Freezing one spin at a time: a lower bound for a 16-site piece of the square lattice in the attractive Hubbard model

The sites, with one orbital each, lie on a square grid:

     1   2   3
 4   5   6   7   8   9
10  11  12      13  14
    15  16

The 21 nearest-neighbour bonds are 1–2–3, 4–5–6–7–8–9, 10–11–12, 13–14, 15–16, 1–5, 2–6, 3–7, 4–10, 5–11, 6–12, 8–13, 9–14, 11–15 and 12–16. The Hamiltonian is H = −t Σ hᵢⱼ + U Σ nᵢ↑nᵢ↓, where hᵢⱼ = Σσ (c†ᵢσ cⱼσ + h.c.) hops along a bond. Here t = 1 and U = −4, so energies are in units of t.

We bound E₀, the lowest energy of this finite lattice model with 14 electrons, from below using only 16×16 matrices.

Bounds are rounded outwards (lower ones down, upper ones up), unless marked “about”. Gaps and percentages come from the printed numbers.

The one-electron levels are ±2.9773, ±2.2521, ±1.8928, ±1.5009, ±0.8982, ±0.6044, ±0.2369 and 0 (twice), so 14 free electrons close a shell below a gap of 0.2369. Minimizing the one-body part and the interaction separately gives about −48.73. From above, the best determinant found gives −36.394 and a matrix-product state of bond dimension 200 gives E₀ ≤ −38.080, a correlation energy of 1.686.

Every multiplet has a state with seven electrons of each spin. Write H = H↑ + H↓, where H↑ has the up spins' one-body terms and half of the interaction. The down electrons don't move in H↑ (a Falicov–Kimball model), so its minimum is found by freezing them on seven sites, lowering those by 2, and filling the lowest seven levels. H↓ has the same minimum. There are 11,440 patterns, in 8,437 symmetry classes, and all were bounded in interval arithmetic in 0.5 s. These are the lowest eight and the highest two. A bond is cut if just one of its ends holds a frozen electron.

frozen on | equivalent patterns | bonds cut | moving electrons there | energy ≥
{2, 5, 7, 10, 12, 14, 15} | 1 | 19 | 5.58 | −19.8384
{2, 5, 8, 10, 12, 14, 15} | 1 | 19 | 5.62 | −19.8011
{2, 5, 7, 9, 10, 12, 15} | 2 | 19 | 5.61 | −19.7732
{3, 5, 8, 10, 12, 14, 15} | 1 | 18 | 5.57 | −19.7369
{1, 3, 6, 8, 11, 14, 16} | 1 | 19 | 5.64 | −19.7117
{2, 5, 7, 9, 10, 12, 13} | 1 | 19 | 5.66 | −19.7112
{1, 3, 4, 6, 8, 11, 14} | 1 | 19 | 5.63 | −19.7020
{1, 4, 6, 8, 11, 14, 16} | 1 | 19 | 5.68 | −19.6984
{4, 9, 10, 13, 14, 15, 16} | 1 | 6 | 4.95 | −18.1710
{2, 4, 9, 10, 14, 15, 16} | 2 | 9 | 5.14 | −18.1474

With {2, 5, 7, 10, 12, 14, 15} frozen, the filled levels are −4.137, −3.336, −2.950, −2.796, −2.409, −2.169 and −2.041, and the next is −0.612. No pattern cuts more than its 19 bonds. Before rounding, the filled levels add up to the table's first energy, so E₀ ≥ 2×(−19.8384) = −39.6768. That closes 85% of the distance from −48.73 to the upper bound and leaves 95% of the correlation energy.

Nothing yet makes the frozen and the moving electrons share one density, as the two spins do at Sᶻ = 0 in any multiplet. Adding Σ wᵢ(nᵢ↑ − nᵢ↓) to H↑ and subtracting it from H↓ leaves H unchanged, and keeps the halves mirror images. A moving electron now pays wᵢ and a frozen one −wᵢ. The table gives mean densities per spin and site for the pattern above, each rounded on its own, and tuned values of w, with w₁ = 0.

equivalent sites | frozen | moving | trial state | w
1 | 0 | 0.15 | 0.41 | 0
2 | 1 | 0.80 | 0.49 | −0.13
3 | 0 | 0.15 | 0.44 | 0.05
4 | 0 | 0.15 | 0.34 | 0.05
5 | 1 | 0.79 | 0.53 | −0.14
6 | 0 | 0.20 | 0.43 | −0.18
7 | 1 | 0.76 | 0.46 | −0.11
8 | 0 | 0.16 | 0.51 | 0.06
9, 13 | 0 | 0.13 | 0.27 | 0.29
10 | 1 | 0.85 | 0.55 | −0.17
11 | 0 | 0.20 | 0.35 | −0.24
12 | 1 | 0.82 | 0.53 | −0.15
14 | 1 | 0.71 | 0.55 | 0.19
15 | 1 | 0.85 | 0.54 | −0.16
16 | 0 | 0.15 | 0.35 | 0

lowest patterns now | bonds cut | filled levels' sum ≥ | Σw over the pattern | energy ≥
{2, 5, 7, 9, 10, 12, 15} | 19 | −20.2980 | −0.57 | −19.7280
{2, 5, 7, 9, 10, 13, 16} | 18 | −19.6973 | 0.03 | −19.7273
{1, 3, 4, 6, 9, 11, 16} | 18 | −19.7573 | −0.03 | −19.7273
{2, 5, 8, 10, 12, 14, 15} | 19 | −20.2266 | −0.5 | −19.7266
{1, 3, 4, 6, 8, 11, 16} | 19 | −19.9862 | −0.26 | −19.7262
{3, 4, 6, 8, 11, 14, 16} | 19 | −19.7961 | −0.07 | −19.7261

So E₀ ≥ 2×(−19.7280) = −39.4560, and the gap shrinks by 14%, to 82% of the correlation energy. For other U and electron numbers N the same steps give:

U | N | a lowest pattern at w = 0 | bonds cut | E₀ ≥ | with tuned w | E₀ ≤ (determinant)
0.5 | 14 | {1, 3, 4, 9, 11, 13, 16} | 16 | −19.540 | −19.266 | −19.124
2 | 14 | {1, 3, 4, 9, 11, 13, 16} | 16 | −16.693 | −16.247 | −14.714
4 | 14 | {1, 3, 4, 9, 11, 13, 16} | 16 | −14.121 | −13.699 | −10.642
8 | 14 | {1, 4, 9, 10, 13, 15, 16} | 10 | −11.588 | −11.047 | −7.092
16 | 14 | {1, 4, 9, 10, 13, 15, 16} | 10 | −9.991 | −9.463 | −5.672
−4 | 8 | {2, 5, 8, 12} | 13 | −25.072 | −24.706 | −22.337
−4 | 10 | {2, 5, 7, 12, 14} | 15 | −30.064 | −29.752 | −27.044
−4 | 12 | {2, 5, 7, 10, 12, 14} | 17 | −34.918 | −34.651 | −31.738
−4 | 16 | {2, 5, 7, 9, 10, 12, 13, 15} | 21 | −44.179 | −44.179 | −40.959
−4 | 18 | {1, 3, 4, 6, 8, 9, 11, 13, 16} | 19 | −47.677 | −47.456 | −44.394
−4 | 20 | {1, 3, 4, 6, 8, 9, 11, 13, 15, 16} | 17 | −50.918 | −50.651 | −47.738